Three proposed lower bounds for one electron and charges 3/4 and 1/4 at R = 2.4

In atomic units and in the continuum, h = −∇²/2 − 3/(4r₁) − 1/(4r₂), with the centres fixed 2.4 apart. E is its lowest level.
Test these claims.
(a) The 1s orbital of the first centre is that atom's exact ground state, so perturbing it to first order gives E ≥ −9/32 − (1/4)·(1 − 2.8·e^(−3.6))/2.4.
(b) Each centre binds the electron by at most its own 1s energy, so E ≥ −9/32 − 1/32.
(c) exp(−3r₁/4 − r₂/4) has the local energy −5/16 − (3/16)·cos θ, with θ the angle at the electron. Where r₁ = r₂ = 2.4, θ = 60°, and the electron is mostly closer, so E ≥ −5/16 − 3/32.

Final and intermediate bounds are rounded outwards (lower ones down, upper ones up) unless marked otherwise, with their coefficients and those of P rounded in the safe direction. The gap comes from the printed bounds.

1. A bound that holds. Put ξ = (r₁ + r₂)/2.4, η = (r₂ − r₁)/2.4, x = (1 − η)/2 and ψ = (ξ + c)^σ·e^(βη − pξ)P(x), with σ = 2.4/(2p) − 1. Then hψ/ψ + 2p²/2.4² = (GP/P − f)/(2r₁r₂), where y = 1/(ξ + c),
f = σ[2pc + σ + 1 − 2(p(c² − 1) + cσ)y + (σ − 1)(c² − 1)y²] and GP = x(1 − x)(4(p² − β²)P + 4βP′ − P″) + (1 − 2x)((2β − 1.2)P − P′).
By Barta's inequality, P > 0 and GP ≥ P·max f prove that h is at least −2p²/R², with R the distance between the centres. P comes from the power series, and a polynomial is nonnegative on [0, 1] if its coefficients' running sums are.
At p = 1.06, σ = 2.4/2.12 − 1 ≈ 0.13208, and c = 0.9 gives f ≤ 0.402 + 0.022y + 0.022y² ≤ 0.420 for 0 < y ≤ 1/1.9.
With β = 0.5, P = 1 − 0.62x + 0.44x² − 0.06x³ + 0.06x⁴ has GP − 0.420P = 0.0388x − 0.001728x² + 0.117264x³ + 0.2316x⁴ − 0.036672x⁵ − 0.209664x⁶, with running sums 0, 0.0388, 0.037072, 0.154336, 0.385936, 0.349264, 0.1396.
So E ≥ −2·1.06²/2.4² = −2809/7200 ≥ −0.3902.

2. A trial state. Take e^(−ξ)Y with Y = 1 + 0.7η + 0.3η². The volume element is (ξ² − η²)dξ dη. So for charges Z₁ and Z₂ and a decay rate w in ξ, ⟨h⟩ = 2⟨w²(ξ² − 1) + (1 − η²)Y′²/Y² − R(Z₁ + Z₂)ξ − R(Z₁ − Z₂)η⟩/(R²⟨ξ² − η²⟩), with separate averages over ξ and η. The weight e^(−2ξ) on ξ > 1 gives ⟨ξ⟩ = 3/2 and ⟨ξ²⟩ = 5/2. Also
Y² = 1 + 1.4η + 1.09η² + 0.42η³ + 0.09η⁴ and (1 − η²)Y′² = 0.49 + 0.84η − 0.13η² − 0.84η³ − 0.36η⁴.
The weight Y² has mean 518/375 on |η| < 1, and gives ⟨η⟩ = 59/148, ⟨η²⟩ = 1481/3626 and ⟨(1 − η²)Y′²/Y²⟩ = 281/1036. So
⟨h⟩ ≈ 2(1²·1.5 + 0.27124 − 2.4·1.5 − 1.2·0.39865)/(2.4²(2.5 − 0.40844)), and ⟨h⟩ ≤ −0.3830.

3. The claims.
(a) comes to −0.3775 (rounded down), and is false: the trial state lies at least 0.0055 below it. E is concave in the second charge, so its tangent is an upper bound.
(b) comes to −0.3125, and is false: the trial state lies at least 0.0705 below it. Each 1s energy uses the whole kinetic energy, and h has it only once.
(c) comes to −0.4062 (rounded up). That's true, as E ≥ −0.3902, but the argument fails. Barta's bound needs the least local energy anywhere, however unlikely the place. On the axis beyond either centre θ = 0, which gives −1/2.

Result: −0.3902 ≤ E ≤ −0.383. The gap is 1.9% of the trial state's total binding, 0.383.